Quantum energy of a crystal with the Lieb structure at T = 1/2

An infinite planar crystal has lattice vectors (2, 0) and (0, 2), with A of mass 1 at (0, 0) and B of mass 2 at (1, 0), (0, 1). Each pair along a unit vector n has energy ½κ(n·(u − u′))² in its in-plane displacements, with κ = 2 at distance 1 and κ = 1 at distance √2. With ħ and Boltzmann's constant 1, bound W, the excess of the quantum over the classical mean energy per mode.

Bounds are rounded outwards (lower ones down, upper ones up), and the gaps between them come from the printed numbers.

W is the mean of g = T(y coth y − 1), y = √x, over the eigenvalues x = ω² of D, the matrix of force constants with each row divided by the mass of its site. As a sum of 2Tx/(x + ν²) over Matsubara frequencies ν, g(x) has derivatives of alternating sign. Since (a − b)² ≤ 2a² + 2b² for each spring, x is at most twice the highest ω² of one atom with the rest clamped, so x ≤ 8.

Site A has four springs of 2 to mass 2, so its own block of D has eigenvalues 4, 4 and it adds to tr D² 2×4² + 4×2 = 40.
Each of the two sites B has two springs of 2 to mass 1 and four springs of 1 to mass 2, so its own block of D has eigenvalues 1, 3 and it adds to tr D² 1² + 3² + 2×2 + 4×1/4 = 15.

For k = 0, 1, …, the moments mₖ = ⟨xᵏ⟩ begin 1, 8/3, 35/3, 182/3, 1353/4, 11701/6, 275125/24, 273055/4. The means of (8 − x)xᵏ begin 16/3, 29/3, 98/3, 1765/12, 4535/6, 99307/24.

A Gauss, Radau or Lobatto rule replaces the spectrum by a few weighted nodes with the same moments up to order K, fixing none, one or both ends of x's range as nodes. The others are the roots of a polynomial that is orthogonal under the weight which vanishes at those ends. The rule integrates a Hermite interpolant of g, whose remainder has one sign, so rules with a node at 0 give lower bounds and the others upper bounds.
K = 1: Lobatto gives (2/3) g(0) + (1/3) g(8), so W ≥ 0.308.
   Gauss gives g(8/3), so W ≤ 0.382.
K = 2: Radau gives (41/105) g(0) + (64/105) g(35/8), so W ≥ 0.3524.
   Radau gives (256/297) g(29/16) + (41/297) g(8) ≈ 0.2335 + 0.1276, so W ≤ 0.3611.
K = 3: Lobatto gives (727/2352) g(0) + 0.6191 g(98/29) + (77/1072) g(8) ≈ 0 + 0.2890 + 0.0664, so W ≥ 0.3554.
   Gauss, from the roots of 41x² − 266x + 231, gives 0.63053 g(1.0328) + 0.369466 g(5.45496) ≈ 0.10173 + 0.25488, so W ≤ 0.3567.
K = 4: Radau, from the roots of 924x² − 6992x + 9569, gives 0.17804 g(0) + 0.52236 g(1.7938) + 0.299595 g(5.77332) ≈ 0 + 0.14020 + 0.21607, so W ≥ 0.35627.
   Radau, from the roots of 2908x² − 16872x + 12769, gives 0.57895 g(0.89482) + 0.3943953 g(4.907102) + 0.0266594 g(8) ≈ 0.081595 + 0.250165 + 0.024637, so W ≤ 0.35640.
K = 5: Lobatto, from the roots of 51076x² − 360240x + 440215, gives 0.1516 g(0) + 0.514188 g(1.57268) + 0.323653 g(5.48034) + 0.0105357 g(8) ≈ 0 + 0.122474 + 0.224093 + 0.009736, so W ≥ 0.356303.
   Gauss, from the roots of 1076x³ − 10096x² + 23819x − 11008, gives 0.42832567 g(0.609284) + 0.31844108 g(2.820574) + 0.25323325 g(5.953042) ≈ 0.0418252 + 0.1274503 + 0.1870444, so W ≤ 0.356320.

Gaps are relative to the last row's midpoint, W ≈ 0.356.
K | W ≥ | W ≤ | gap/W
6 | 0.3563135 | 0.3563157 | 0.00062%
7 | 0.35631404 | 0.35631431 | 7.6×10⁻⁵%
These rules and 18 exact moments took 0.2 s. The Wigner–Kirkwood series begins 4/9 − 7/54 + 26/405 − 451/12600 ≈ 0.3432. Over a range of T, K = 7 gives:
T | W ≥ | W ≤
2 | 0.109146 | 0.109147
1 | 0.207780 | 0.207781
1/2 | 0.356314 | 0.356315
1/4 | 0.50906 | 0.50919
1/8 | 0.6141 | 0.6167

The derivatives of √x alternate too, so the K = 7 rules put the zero-point energy per mode at 0.726 ≤ ⟨ω⟩/2 ≤ 0.741.